Two-dimensional He, antisymmetric: finding a lower bound with a short, complete proof

Electrons 1 and 2 move in the xy plane around a fixed nucleus of charge 2. Their distances from it are a and b, and from each other u, and ∇ acts on the coordinates of both. E is the lowest level with orbital angular momentum 0 whose spatial wave function is antisymmetric in 1 and 2 and even under y → −y. In atomic units
  H = −∇²/2 + V, with V = −2/a − 2/b + 1/u.
A large variational calculation gives E ≈ −8.2960 (computed), and the continuum for this symmetry starts at −8. The task is to prove a lower bound without a basis set.

Use Hylleraas's coordinates s = a + b, t = a − b and u. Let p = ab, and let c = (a² + b² − u²)/(2ab) be the cosine of the angle at the nucleus. So V = 1/u − 2s/p, and the configurations are |t| ≤ u ≤ s. The lowest state is unique and has no nodes beyond those that its symmetry forces, so it is χ times a function of s, t and u that is even in t, where χ = st. As ∇²χ = 0, ∇²(χf) = χΔf, where Δf = ∇²f + 2∇χ·∇f/χ. Then
  |∇s|² = 2, |∇t|² = 2, |∇u|² = 2, ∇s·∇t = 0, ∇s·∇u = s(1 − c)/u, ∇t·∇u = t(1 + c)/u, Δs = 4/s + s/p, Δt = 4/t − t/p, Δu = 6/u.

The local energy of φ = χ exp(−S) is
  W = Hφ/φ = V + ΔS/2 − |∇S|²/2.
For any state ψ of this form, integration by parts gives ⟨ψ|H − W|ψ⟩ = ∫|∇ψ − ψ∇φ/φ|²/2 ≥ 0, so E ≥ inf W (Barta's inequality). Here S must be finite inside the region. It may have cusps, but no kink across a surface, which would add a delta function to W. To be checked by hand, the proof must be short, so allow at most 50 terms in the numerator of W minus a constant, as one fraction in s, t and u. Limits are for ε → 0⁺. Proved bounds are rounded outwards.

A beam search adds simple terms to S one at a time, within that limit, with constants sized from the variational calculation. At each step it keeps up to three forms of S, judged by their gap to the computed E and the length of the numerator, and in all it tries about 230. The steps below retrace the start of the winning form, and show in hindsight that all but the last fall short of the final bound. Each new term is compared with others that are picked afterwards, from those that do clearly worse, or from the best few of those that are too long for the search.

Start with S = αs, for which
  W = 2α/s + 1/u − α² + (α − 4)s/(2p).
A search over simple configurations finds a few that bound inf W from above.
  At s = 0.5 + ε, t = 0.5, u = 0.5 (electron 2 at the nucleus, in line on the same side of the nucleus), εW tends to C₁ = α − 4, which must not be negative.
  At s = 1/ε, t = 0, u = 1/ε (both far away, in line on opposite sides of the nucleus), W tends to W₁ = −α².
So inf W ≤ W₁ + 6C₁ = −α² + 6α − 24 = −15 − (α − 3)². Whatever the coefficients, that is at most −15.

Some candidates for a term βf, with all the coefficients optimized (computed):
  f | terms in the numerator | best β | inf W
  t²u/(5 + s)³ | 77 | no gain (meaning under about 1% of what is left to gain)
  t²/s | 8 | −0.50 | −10.0
  st²/(s² + t²) | 14 | −1.1 | −13.3
The winning form has f = t²/s, for which Δf = 12/s − 3t²/(sp), so that S = αs + βt²/s.
The winning form has one more term, ln(2 + s), which raises inf W to about −9.29 (computed). But no short proof is found beyond this step, so stop here.
This step's optimum has α ≈ 2.50 and β ≈ −0.500. To leave room to round the coefficients, aim for E ≥ −10.2. The best bound proved along the way is E ≥ −9.4, with S = 17s/8 − 5t²/(8s) + 5 ln(2 + s)/4, but its proof is not short enough to check by hand.

Round the coefficients to fractions one at a time, optimizing the rest again. Repeat with larger denominators, and keep the shortest proof found. With S = 5s/2 − t²/(2s),
  ∂S/∂s = 5/2 + t²/(2s²)
  ∂S/∂t = −t/s
  ∂S/∂u = 0
  ΔS = 4/s + 5s/(2p) + 3t²/(2sp)
Multiply W + 10.2 by D = 20s⁴u(s² − t²), which is positive, one part at a time:
  D(V + 10.2) = 20s⁶ − 160s⁵u − 20s⁴t² + 204s⁶u − 204s⁴t²u
  DΔS/2 = 140s⁵u + 20s³t²u
  D|∇S|²/2 = 5u(5s² + t²)²(s² − t²) + 20s²t²u(s² − t²)
    = 125s⁶u − 55s⁴t²u − 65s²t⁴u − 5t⁶u
  N = D(W + 10.2) = 20s⁶ − 20s⁵u − 20s⁴t² + 20s³t²u + 79s⁶u − 149s⁴t²u + 65s²t⁴u + 5t⁶u
Take out squares, and factors that can't be negative in any configuration:
  N = 4s⁴u(s² − t²) + 5u(15s² + t²)(s² − t²)² + 20s³(s − u)(s² − t²)
In the final forms, every term is a product of squares and of factors that are nonnegative in the allowed ranges, so W ≥ −10.2 everywhere, and E ≥ −10.2.